Ground-state energy in 10 dimensions of matter with the Riesz repulsion 1/r¹²

Identical classical particles lie in 10 dimensions at mean density 1, with the pair energy v(r) = 1/r¹². Bound e₀, the infimum of the energy per particle e over all periodic configurations, with any cell and any number of particles in it.

Bounds are rounded outwards (lower ones down, upper ones up). Gaps come from the printed bounds, and shares of the slack are rounded so that they add up.

The potential is a mixture of Gaussians, v = ∫ exp(−τr²) dμ with dμ = τ⁵ dτ/Γ(6). Each is positive and has a positive transform, so it contributes at least the larger of 0 and [(π/τ)⁵ − 1]/2. So split v at τ = π into the narrow part s = Γ(6, πr²)/(Γ(6) r¹²) and the wide part w, with ŵ(k) = ∫₀^π (π/τ)⁵ exp(−π²k²/τ) dμ. Poisson summation gives
e = b + ½ Σ n s(r) + ½ Σ m ŵ(k),
where n is the mean number of partners at distance r, m ≥ 0 is the Bragg intensity at |k| > 0 (1 for each reciprocal vector of a lattice), and transforms use exp(−2πik·x). Both sums are nonnegative, as in Onsager's argument, so e₀ ≥ b = [ŵ(0) − w(0)]/2 ≈ (8.0116 − 1.3353)/2, which rounds down to 3.3381.

Crystals, with both sums taken over all shells and their tails bounded:
crystal | first two r (n) | ½ Σ n s | first two k (m) | ½ Σ m ŵ | e, at most
D₁₀⁺ | 1.414 (180), 1.581 (512) | 0.787 | 1.414 (180), 1.581 (512) | 0.253 | 4.379
D₁₀ | 1.32 (180), 1.866 (3380) | 1.7628 | 1.072 (20), 1.516 (180) | 0.5189 | 5.620
A₁₀ | 1.254 (110), 1.774 (1980) | 2.342 | 1.075 (22), 1.442 (110) | 0.567 | 6.248
D₁₀* | 1.072 (20), 1.516 (180) | 3.954 | 1.32 (180), 1.866 (3380) | 0.438 | 7.731
A₁₀* | 1.075 (22), 1.442 (110) | 4.2526 | 1.254 (110), 1.774 (1980) | 0.5038 | 8.095
ℤ¹⁰ | 1 (20), 1.414 (180) | 9.6428 | 1 (20), 1.414 (180) | 0.9149 | 13.896

The sums can't both be small. For any radial Schwartz function g, Σ n g(r) − Σ m ĝ(k) = ĝ(0) − g(0), so g ≤ s and ĝ ≥ −ŵ give Cohn and Kumar's bound e₀ ≥ b + [ĝ(0) − g(0)]/2. One shell, the same in r and k, satisfies this identity for every cubic in x = πr² times e⁻ˣ if 2x² − 21x + 42 = 0 and n = m = eˣ/((2/5)x − 1). The larger root is x = 7.812, so r = 1.5769 and n = 1162. A cubic can thus gain at most (1162/2)(0.0008846 + 0.0003367), which rounds up to 0.710. With x = πr² and y = πk², the transform takes x, x², x³ times e⁻ˣ to 5 − y, 30 − 12y + y², 210 − 126y + 21y² − y³ times e⁻ʸ. So
g = (0.28 + 0.109x + 0.124x² − 0.0137x³) e⁻ˣ has
ĝ = (1.668 + 0.1292y − 0.1637y² + 0.0137y³) e⁻ʸ.
Interval arithmetic proves both inequalities for this pair, which gains 0.694: e₀ ≥ 4.03.

Optimized polynomials, verified in the same way. Gaps are relative to the upper bound. The shells (uncertified) are the first with a weight over 0.001 in the relaxed optimum, the cheapest n, m ≥ 0 that obey Poisson's formula to that degree. No configuration need have them.
degree | r (n) | k (m) | lower bound | gap | seconds
3 | 1.577 (1162) | 1.577 (1162) | 4.047 | 7.6% | 0.06
7 | 1.521 (723), 2.152 (1.64×10⁴) | 1.521 (723), 2.153 (1.64×10⁴) | 4.197 | 4.2% | 0.06
11 | 1.509 (649), 2.086 (10338) | 1.509 (649), 2.086 (1.03×10⁴) | 4.230 | 3.4% | 0.08
19 | 1.505 (626), 2.062 (8640) | 1.505 (626), 2.062 (8640) | 4.241 | 3.2% | 0.1
31 | 1.504 (624), 2.06 (8465) | 1.504 (624), 2.06 (8465) | 4.242 | 3.1% | 0.3
So 4.242 ≤ e₀ ≤ 4.379.

On the D₁₀⁺ crystal, the slack n (s − g)/2 or m (ŵ + ĝ)/2 of the last g is shared as 42.5% at r = 1.414, 16.4% at r = 1.581, 2.0% at r = 2, 23.0% at k = 1.414, 11.0% at k = 1.581, 1.8% at k = 2 and 3.3% farther out.

With the g of degree 31, Σ n (s − g) is at most twice the gap of 0.137 in any configuration at least as good as the best crystal here. For r ≤ 1.2, s − g ≥ 0.046, so a particle averages at most 6.0 partners there, where an ideal gas has 16.